Is there a gap in a qubit chain with the move 0011 ↔ 0101 ↔ 1010?

Each site of an infinite chain has the states |0⟩, |1⟩, and H = Σhᵢ, where hᵢ acts on 4 consecutive sites as P₁, the projector on
P₁: 3|0011⟩ + |0101⟩ + |1010⟩
Bound Δ, the infimum of the positive spectrum over all finite defects and domain walls between zero-energy states.

All bounds are rounded outwards (lower ones down, upper ones up). The percentage width comes from the printed bounds, as does the percentage after “at least”, which is rounded down.

The moves conserve the count N(1). Up to period 3, the repeating patterns on which no term acts are 0, 1, 001 and 011.

Upper bounds. H maps a finite defect in such patterns only to other shapes and positions of it, and any positive level among these is at least Δ (z is the Bloch phase per step, tried at ±1). A search of hundreds of defects for low levels gave these examples:
- …000 11 000… and …000 101 000… form a closed class, which travels in steps of 1. On it 11H = [[9,3+3z], [3+3z⁻¹,2+z+z⁻¹]]. At z = −1 there is 1 zero mode, and the next level is 9/11.
- …001001 1 010010… reaches more than 1000 shapes. Keeping 3, 10, 40, 200, 1000 of them, always adding the narrowest neighbour (widths up to 3, 6, 8, 10, 12), and minimizing ⟨H²⟩/⟨H⟩, which ignores zero modes, gives Δ ≤ 0.412, 0.409, 0.4030, 0.4024, 0.4013, the last at z = −1.

On 5 sites, h₁+h₂ splits the strings on which it acts into connected classes:
00011 00101 00110 01010 10100 (and 1 more with this spectrum): [[9,3,0,3,0], [3,1,0,1,0], [0,0,9,3,3], [3,1,3,2,1], [0,0,3,1,1]]/11, eigenvalues 0 (×3), 10/11, 12/11

On 7 sites, h₁+h₂+h₃+h₄ has these classes:
the 9 strings connected to 0000011 (and 1 more with this spectrum): characteristic polynomial x⁵(121x² − 231x + 109)(121x² − 253x + 131), eigenvalues 0 (×5), (21 − √5)/22, (23 − √5)/22, (21 + √5)/22, (23 + √5)/22
the 17 strings connected to 0000111 (and 1 more with this spectrum): eigenvalues 0 (×9), 0.682, 0.872, 10/11 (×2), 0.992, …
the 9 strings connected to 0011100 (and 1 more with this spectrum): characteristic polynomial x⁵(11x − 10)(1331x³ − 4114x² + 4202x − 1418), eigenvalues 0 (×5), 0.865, 10/11, 1.03, 1.20

A short certificate, checked exactly, is M = 0.4{h₁,h₂} + 0.3{h₂,h₃} + 0.3{h₃,h₄} + 0.5{h₁,h₃} + 0.5{h₂,h₄} + {h₁,h₄} + 0.35h₁ + 0.05h₂ + 0.05h₃ + 0.3h₄ ≥ 0, with h² = h. The anticommutators have total weight 1 at each distance up to 3, as in H², and farther terms commute and have products ≥ 0. So the translates of M add up to at most H² − 0.25H, and Δ ≥ 0.25.

Lower bounds. Let εₘ be the least nonzero level of m consecutive terms with open ends. Terms more than 3 apart commute, so their products are ≥ 0, and ‖h‖ ≤ 1. Squaring the block and adding its translates, as Knabe did, then gives Δ ≥ (mεₘ − 3²)/(m − 3), which no length below makes positive. More flexibly, a semidefinite program makes Σᵢⱼhᵢhⱼ/(m − |i − j|) − γΣhᵢ/m + Y⊗1 − 1⊗Y ≥ 0 on the block, where Y acts on the excited states of m − 1 terms, within each class of strings that they connect. Over all translates Y cancels and only distant products are missing, so H² ≥ γH and Δ ≥ γ.
m | largest matrix | εₘ ≥ | in the class of | unknowns in Y | γ | seconds
4 | 17 | 0.6815 | 0000111 | 24 | 0.314 | 0.03
5 | 46 | 0.6522 | 00000111 | 112 | 0.368 | 0.07
6 | 94 | 0.6401 | 000000111 | 615 | 0.387 | 0.3
7 | 209 | 0.5608 | 0000001111 | 3378 | 0.3950 | 9

What mattered at m = 6. Each version of that inequality is limited by a worst block state (uncertified), whose products at distance 0, 1, … add up to about the best γ, in units of its energy. With Y = 0 it has 11, 25, 14, 14, 25, 11% of its energy on successive terms (averaged over degenerate states), whereas Y forces equal shares.
version | products by distance | γ
Y = 0 | 1.000, −0.010, −0.107, −0.552, ≈0, ≈0 | 0.330
no products beyond distance 3 | 1.000, −0.009, −0.063, −0.551 | 0.376
full | 1.000, −0.013, −0.049, −0.552, 0.002, 0.0002 | 0.387

So 0.3950 ≤ Δ ≤ 0.4013, a width of 1.6% of the upper bound. The level ε₇ exceeds Δ by at least 39%.